8 + 7 + 4 unequal charges on the sphere S³ with the Gaussian core exp(−3r²)

19 classical particles lie on the unit sphere in ℝ⁴: 8 of kind A with charge q = 1, 7 of kind B with charge q = 3 and 4 of kind C with charge q = 4. A pair at chord distance r has the energy qq′ times exp(−3r²). Enclose the lowest total energy E₀.

Bounds are rounded outwards (lower ones down, upper ones up). Unless stated otherwise, gaps come from the printed bounds.

With t = x·y = 1 − r²/2, two unit charges have f(t) = exp(6t − 6). The zonal polynomials of S³ are P₁ = t, P₂ = (4t² − 1)/3, P₃ = 2t³ − t, P₄ = (16t⁴ − 12t² + 1)/5, … By the addition theorem, Σ_ij z_i z_j P_k(t_ij) ≥ 0 for any weights z.

First take z = q. Then any h = Σ c_k P_k ≤ f with c₁, c₂, … ≥ 0 gives E₀ ≥ [2025c₀ − 135h(1)]/2, as Σq = 45 and Σq² = 135. That is the Delsarte–Yudin problem for M = 15 equal particles. If their low multipoles vanished, a particle's partners would have Σ t^j = M⟨t^j⟩ − 1, with the uniform average ⟨t^j⟩, that is −1, 2.75, −1, 0.875, −1, … The best h of degree m touches f at the nodes t of their Gauss or Radau rule, with weights w, and proves 67.5 Σ w f. The table uses the unrounded t and w.
m | t (w) | f(t) | lower bound
1 | −1/14 (14) | 0.001615 | 1.52
2 | −1 (2.54), 0.135 (11.46) | 6.144×10⁻⁶, 0.005559 | 4.30
3 | −0.594 (5.76), 0.294 (8.24) | 7.004×10⁻⁵, 0.01450 | 8.09
4 | −1 (0.3), −0.544 (5.76), 0.306 (7.94) | 6.144×10⁻⁶, 9.461×10⁻⁵, 0.01556 | 8.38

A single h touches f at the same t for all pairs, whatever their charges. Instead give pairs of the kinds a and b their own h_ab = c_ab + Σ G_k[a, b] P_k ≤ f. If the matrices G_k are positive semidefinite, each multipole term T_k = ½ Σ_ij q_i q_j G_k[a_i, a_j] P_k(t_ij) is nonnegative, and E is a constant plus Σ_pairs qq′(f − h_ab) + Σ T_k. A certificate of degree 3, checked in interval arithmetic, is
h_AA = 0.02489 + 0.1021 P₁ + 0.1127 P₂ + 0.1047 P₃
h_AB = 0.0229 + 0.0748 P₁ + 0.0812 P₂ + 0.0581 P₃
h_AC = 0.02137 + 0.0663 P₁ + 0.0703 P₂ + 0.0469 P₃
h_BB = 0.01894 + 0.055 P₁ + 0.0586 P₂ + 0.0324 P₃
h_BC = 0.01733 + 0.0486 P₁ + 0.0507 P₂ + 0.0262 P₃
h_CC = 0.01579 + 0.0431 P₁ + 0.0439 P₂ + 0.0212 P₃
The G_k pass an exact positivity test, with determinants 8.9×10⁻¹⁰, 2.5×10⁻¹⁰, 8.0×10⁻¹². The constant is qq′c_ab for each pair, less ½q² Σ_k G_k[a, a] for each particle:
E₀ ≥ 28 × 0.02489 + 168 × 0.0229 + 128 × 0.02137 + 189 × 0.01894 + 336 × 0.01733 + 96 × 0.01579 − 4 × 0.3195 − 31.5 × 0.146 − 32 × 0.1082 = 8.85846.

Semidefinite programs give the best certificates. The middle columns are the dual optimum's nearest shell with at least 0.05 partners, as t (partners), and are uncertified.
degree | A around A | A around B | A around C | B around B | B around C | C around C | lower bound | seconds
1 | 0.01 (7) | −0.032 (8) | −0.049 (8) | −0.075 (6) | −0.092 (7) | −0.109 (3) | 1.55 | 0.07
2 | 0.262 (6.44) | 0.195 (6.25) | 0.169 (6.16) | 0.129 (5.31) | 0.103 (5.33) | 0.077 (3) | 4.48 | 0.1
3 | 0.506 (5.53) | 0.389 (3.53) | 0.344 (3.91) | 0.287 (3.91) | 0.247 (4.43) | 0.207 (2.07) | 8.88 | 0.1
4 | 0.604 (4.14) | 0.428 (2.92) | 0.364 (4.05) | 0.304 (4.01) | 0.254 (4.05) | 0.209 (2.14) | 9.762 | 0.2
5 | 0.603 (4.1) | 0.424 (3.48) | 0.388 (2.62) | 0.298 (3.57) | 0.263 (4.28) | 0.228 (2.44) | 9.847 | 0.2
9 | 0.592 (4.63) | 0.426 (3.11) | 0.381 (2.45) | 0.311 (3.96) | 0.272 (3.68) | 0.234 (3) | 9.921 | 0.4
16 | 0.592 (4.63) | 0.426 (3.11) | 0.381 (2.45) | 0.311 (3.96) | 0.272 (3.68) | 0.234 (3) | 9.921 | 0.7

The best of 800 numerical descents has its nearest pairs in these ranges (up to four in a row).
pairs | t (partners) | energy of all such pairs
A around A | 0.68 to 0.5 (2.75), 0.21 (0.5), 0.03 (0.75), −0.08 (0.25) | 1.0876
A around B | 0.54 to 0.42 (2.71), 0.32 (0.29), 0.24 (0.29), −0.08 (0.29) | 2.7477
A around C | 0.48 to 0.4 (3), 0.33 (0.5), −0.06 (0.5), −0.19 (0.5) | 1.8688
B around B | 0.36 to 0.25 (3.14), 0.17 (0.29), −0.34 (0.29), −0.51 to −0.7 (2.29) | 1.6782
B around C | 0.32 to 0.21 (4), 0.1 (0.5), −0.53 (1), −0.63 to −0.74 (1.5) | 2.6017
C around C | 0.15 to 0.1 (2), −0.76 (1) | 0.3296
So 9.921 ≤ E₀ ≤ 10.314. Relative to the upper bound, the gap is 19% with a single h of degree 4, and with matrices 85% at degree 1, 57% at 2, 14% at 3, 5.4% at 4, 4.5% at 5, 3.8% at 9 and 3.8% at 16.

From unrounded values, the last gap comes from f − h on AB pairs (18%), f − h on AC pairs (13%), f − h on BC pairs (12%), T₃ (10%) and other terms, each no larger (47% in all). In the degree-16 certificate, the top eigenvectors of G₁, G₂, …, times the charges, weight a C 2.43, 2.15, 1.66, 0.92, −0.04, −1.03, −5.9 times as much as an A, against the charge ratio 4.